Handy–Bessis bounds for a superconducting island with Josephson energy −8 cos φ + 0.2 cos 3φ

A superconducting island has H = 4n² + V in units of its charging energy e²/2C, with V = −8 cos φ + 0.2 cos 3φ. The phase φ has period 2π, and n = −i d/dφ counts Cooper pairs, with no cut-off. V has a local minimum of −7.80 at φ = 0; a local maximum of 7.80 at φ = π. Bound the lowest level, E₀.

Bounds, including derived ones, are rounded outwards (lower ones down, upper ones up). Widths come from the printed numbers.

The lowest state has no node, so cₜ = ∫ψ cos tφ dφ are the moments of a positive measure. For a test function h, (H − E)h = R with
  R = −4h″ + (−8 cos φ + 0.2 cos 3φ − E)h.
At E = E₀, ∫Rψ dφ = 0. Taking h = cos tφ gives
  0.1cₜ₊₃ − 4cₜ₊₁ + [4t² − E]cₜ − 4cₜ₋₁ + 0.1cₜ₋₃ = 0
With c₀ = 1, in terms of E, c₁ and c₂,
  c₃ = 5E + 40c₁
  c₄ = 40 − 40c₁ + 10Ec₁ + 39c₂
  c₅ = 200E + 1639c₁ − 160c₂ + 10Ec₂
  c₆ = 1599 − 1800E + 50E² − 16000c₁ + 800Ec₁ + 1600c₂
  c₇ = −25600 + 8600E + 92759c₁ − 6800Ec₁ + 100E²c₁ − 31360c₂ + 790Ec₂

Their Toeplitz matrix must be positive. Where that fails, some h has R > 0, which the integral above forbids at E₀. At E = −6.2,
  h = 1.4 + cos φ
  h″ = −cos φ
  R = 4.68 − cos φ − 3.9 cos 2φ + 0.28 cos 3φ + 0.1 cos 4φ
R is positive, with minimum 0.16 at φ = 0. As h > 0 too, the local energy E + R/h exceeds E, and E₀ > −6.2 (Barta).
At E = −4.31,
  h = 77 + 80 cos φ + 16 cos 2φ + cos 3φ
  h″ = −80 cos φ − 64 cos 2φ − 9 cos 3φ
  R = 11.97 − 13.6 cos φ + 8.96 cos 2φ − 8.29 cos 3φ + 4 cos 4φ + 1.6 cos 5φ + 0.1 cos 6φ
R is positive, with minimum 1.2 at φ ≈ ±0.549. Also h > 0, so E₀ > −4.31.
At E = −4.22,
  h = −66.2 − 72 cos φ − 14 cos 2φ − cos 3φ
  h″ = 72 cos φ + 56 cos 2φ + 9 cos 3φ
  R = 8.536 − 7.64 cos φ + 1.72 cos 2φ + 2.54 cos 3φ − 3.2 cos 4φ − 1.4 cos 5φ − 0.1 cos 6φ
R is positive, with minimum 0.29 at φ ≈ ±1.28. Here h < 0, so the local energy E + R/h is below E, and E₀ < −4.22.
The table has the best bounds found as more moments are used, each with an exactly checked h. Diagonalization guides the search for E. The interval's width is relative to the first excitation energy, E₁ − E₀ ≈ 6.95.

moments up to | largest parity block | E₀ | width | seconds
harmonic 4 | 3 | [−6.1, 0.1] | 0.89 | 0.02
harmonic 6 | 4 | [−4.297, −4.230] | 0.0096 | 0.02
harmonic 8 | 5 | [−4.2650, −4.2629] | 3.0×10⁻⁴ | 0.03
harmonic 10 | 6 | [−4.263976, −4.263953] | 3.3×10⁻⁶ | 0.03
harmonic 12 | 7 | [−4.26396441, −4.26396439] | 2.9×10⁻⁹ | 0.04

Perturbation theory about the free island multiplies its lowest state by 1 + h₁ + h₂ + …, with
  h₁ = (360 cos φ − cos 3φ)/180
  h₂ = (126000 cos 2φ − 900 cos 4φ + cos 6φ)/259200
Its energy term vanishes at orders 3 and 5. Its partial sums, of the terms as rounded, compare with the best bounds on E₀ as follows.

order | energy term | sum | (sum − nearer bound)/(E₁ − E₀)
0 and 1 | 0 | 0 | 0.61
2 | −14401/1800 ≈ −8.00 | −8.00 | −0.54
4 | ≈ 14.11 | 6.11 | 1.5
6 | ≈ −52.20 | −46.09 | −6.0

Let E* be the lowest level for V = −8 cos φ + 0.1 cos 3φ. With test functions h,
  R = −4h″ + (−8 cos φ + 0.1 cos 3φ − E)h
  0.05cₜ₊₃ − 4cₜ₊₁ + [4t² − E]cₜ − 4cₜ₋₁ + 0.05cₜ₋₃ = 0
  c₃ = 10E + 80c₁
  c₄ = 80 − 80c₁ + 20Ec₁ + 79c₂
  c₅ = 800E + 6479c₁ − 320c₂ + 20Ec₂
At E = −4.28,
  h = 52.7 + 56 cos φ + 11.1 cos 2φ + cos 3φ
  h″ = −56 cos φ − 44.4 cos 2φ − 9 cos 3φ
  R = 1.606 − 1.765 cos φ − 0.092 cos 2φ + 1.15 cos 3φ − 1.2 cos 4φ + 0.555 cos 5φ + 0.05 cos 6φ
R is positive, with minimum 0.090 at φ ≈ ±0.462. Also h > 0, so E* > −4.28.
At E = −4.264,
  h = −51.92 − 55.8 cos φ − 11 cos 2φ − cos 3φ
  h″ = 55.8 cos φ + 44 cos 2φ + 9 cos 3φ
  R = 1.76312 − 2.3212 cos φ + 1.506 cos 2φ − 1.456 cos 3φ + 1.21 cos 4φ − 0.55 cos 5φ − 0.05 cos 6φ
R is positive, with minimum 0.10 at φ = 0. Here h < 0, so the local energy E + R/h is below E, and E* < −4.264.
Moments up to harmonic 12 put E* in [−4.27207594, −4.27207591], and E* − E₀ in [−0.00811155, −0.00811150].